Lowest level of a polyomino of 14 squares with hard, free and attractive walls

· · A · ·
· B C · ·
D E F G H
I J K L M
· · N · ·

In the union of these 14 unit squares, a particle has the energy ∫|∇ψ|² + ∮αψ², so that ∂ψ/∂n + αψ = 0 on the boundary. Here α = −2 along the left of DI, the left of A and the right of HM; α = 0 (free, or Neumann) along the bottom of N, the right of AC and the top of GH; and α = ∞ (hard, ψ = 0) on every other wall. Bound the lowest eigenvalue λ, in the continuum, and decide its sign. Which shared edges matter most to the lower bound?

Bounds are rounded outwards (lower ones down, upper ones up). Gaps and losses come from the printed numbers.

Along a straight run of squares, the energy per unit probability is at least the lowest level of an interval with the same length and end coefficients.

direction | runs | length | α at the ends | level ≥
along x | A | 1 | −2, 0 | −4.2657
along x | BC | 2 | 0, ∞ | 0.6168
along x | DEFGH, IJKLM | 5 | −2, −2 | −4.0008
along x | N | 1 | ∞, ∞ | 9.8696
along y | ACFKN | 5 | 0, ∞ | 0.0986
along y | BEJ | 3 | ∞, ∞ | 1.0966
along y | DI | 2 | ∞, ∞ | 2.4674
along y | GL, HM | 2 | 0, ∞ | 0.6168

No square's two runs are cheaper than A's, so slicing gives λ ≥ −4.1671.

From above, try a piecewise bilinear ψ with these corner values:

 ·  ·  0  0  ·  ·
 ·  0  0  0  ·  ·
 0  0  0  0  2 15
 0  0  0  0  1 11
 0  0  0  0  0  0
 ·  ·  0  0  ·  ·

Summed over A to N, ∫|∇ψ|² = (0 + 0 + 0 + 0 + 0 + 0 + 16 + 840 + 0 + 0 + 0 + 4 + 466 + 0)/6 = 221 and ∫ψ² = (0 + 0 + 0 + 0 + 0 + 0 + 28 + 2310 + 0 + 0 + 0 + 4 + 532 + 0)/36 = 479/6. The integral of ψ² is 632/3 where α = −2. So λ ≤ −1202/479 ≤ −2.509.

Hersch's method gives each shared edge its own number p, and adds p∫ψ² over that edge to the energy on one side and −p∫ψ² on the other, which changes nothing in total. Each square then separates into intervals with these Robin coefficients at their ends (α at walls), and λ is at least the lowest square's level. The table gives each interval's two coefficients and its ground state, with rounded constants and coordinates measured within the square, and adds up the exact levels, each rounded down.

square | x ends: ground state | y ends: ground state | level ≥
A | (−2, 0): cosh(2.07(1−x)) | (−0.686, ∞): sin(0.941(1−y)) | −4.2657 + 0.8849 = −3.3808
B | (∞, −2.377): sinh(2.33x) | (−0.195, ∞): sin(1.44(1−y)) | −5.4413 + 2.0615 = −3.3798
C | (2.377, 0): cos(1.13(1−x)) | (−2.127, 0.686): cosh(2.16(1−y) + 0.33) | 1.2719 − 4.6513 = −3.3794
D | (−2, −2.267): cosh(2.53x − 1.1) | (0.288, ∞): sin(1.74(1−y)) | −6.3934 + 3.0111 = −3.3823
E | (2.267, −1.92): sinh(1.91x + 1.2) | (0.091, 0.195): cos(0.526y − 0.17) | −3.6593 + 0.2768 = −3.3825
F | (1.92, −2.365): cosh(2.37x + 1.1) | (0.885, 2.127): cos(1.49y − 0.53) | −5.6138 + 2.2306 = −3.3832
G | (2.365, −2.004): sinh(2.00x + 1.2) | (0.773, 0): cos(0.781(1−y)) | −3.9913 + 0.6092 = −3.3821
H | (2.004, −2): sinh(2.00x + 3.4) | (0.785, 0): cos(0.785(1−y)) | −3.9998 + 0.6166 = −3.3832
I | (−2, −1.682): cosh(2.29(1−x) − 0.94) | (∞, −0.288): sin(1.36y) | −5.2379 + 1.8563 = −3.3816
J | (1.682, −2.373): cosh(2.38x + 0.88) | (∞, −0.091): sin(1.51y) | −5.6644 + 2.2820 = −3.3824
K | (2.373, −1.786): sinh(1.77x + 0.96) | (3.635, −0.885): sinh(0.495y + 0.14) | −3.1366 − 0.2456 = −3.3822
L | (1.786, −2.004): cosh(2.01x + 1.4) | (∞, −0.773): sin(0.807y) | −4.0331 + 0.6508 = −3.3823
M | (2.004, −2): sinh(2.00x + 3.4) | (∞, −0.785): sin(0.786y) | −3.9998 + 0.6179 = −3.3819
N | (∞, ∞): sin(πx) | (0, −3.635): cosh(3.64y) | 9.8696 − 13.2497 = −3.3801

Hence λ ≥ −3.3832, set by F and H. Subdividing tightens this. Each row below uses the optimal p on its grid for the lower bound, and Rayleigh–Ritz with piecewise biquadratic functions for the upper one. The best trial state's kinetic energy is 4.62. Graded parts grow as 1:3:5:… from both ends.

parts per side | numbers p | functions | lower | upper | gap/kinetic energy | time
1 | 18 | 53 | −3.3829 | −3.3212 | 1.3% | 6 ms
2 equal | 92 | 221 | −3.3828 | −3.3775 | 0.11% | 20 ms
4 graded | 408 | 893 | −3.3828 | −3.3816 | 0.026% | 30 ms
8 graded | 1712 | 3581 | −3.382686 | −3.382602 | 0.0018% | 0.1 s
16 graded | 7008 | 14333 | −3.3826796 | −3.3826715 | 0.00018% | 0.5 s

The attraction pulls λ below zero, which the bilinear trial state is the first to prove.

The undivided squares give −3.383 with optimal p. Here one edge at a time is held at p = 0, a plain Neumann cut, and the others are re-optimized.

edge | size of its best p | λ ≥ | loss
H–M | 0.79 | −3.979 | 0.596
G–H | 2.00 | −3.592 | 0.209
L–M | 2.00 | −3.424 | 0.041
G–L | 0.77 | −3.388 | 0.005
F–G | 2.37 | −3.388 | 0.005
K–L | 1.79 | −3.384 | 0.001
C–F | 2.13 | −3.384 | 0.001
F–K | 0.89 | −3.383 | <0.001
K–N | 3.64 | −3.383 | <0.001
E–F | 1.92 | −3.383 | <0.001
B–C | 2.38 | −3.383 | <0.001
J–K | 2.37 | −3.383 | <0.001
A–C | 0.69 | −3.383 | <0.001
D–E | 2.27 | −3.383 | <0.001

No other edge costs more than the last row. The largest p, 3.64 at K–N, isn't the most needed: its two squares hold <0.1% of the best trial state, and those of H–M hold 98%.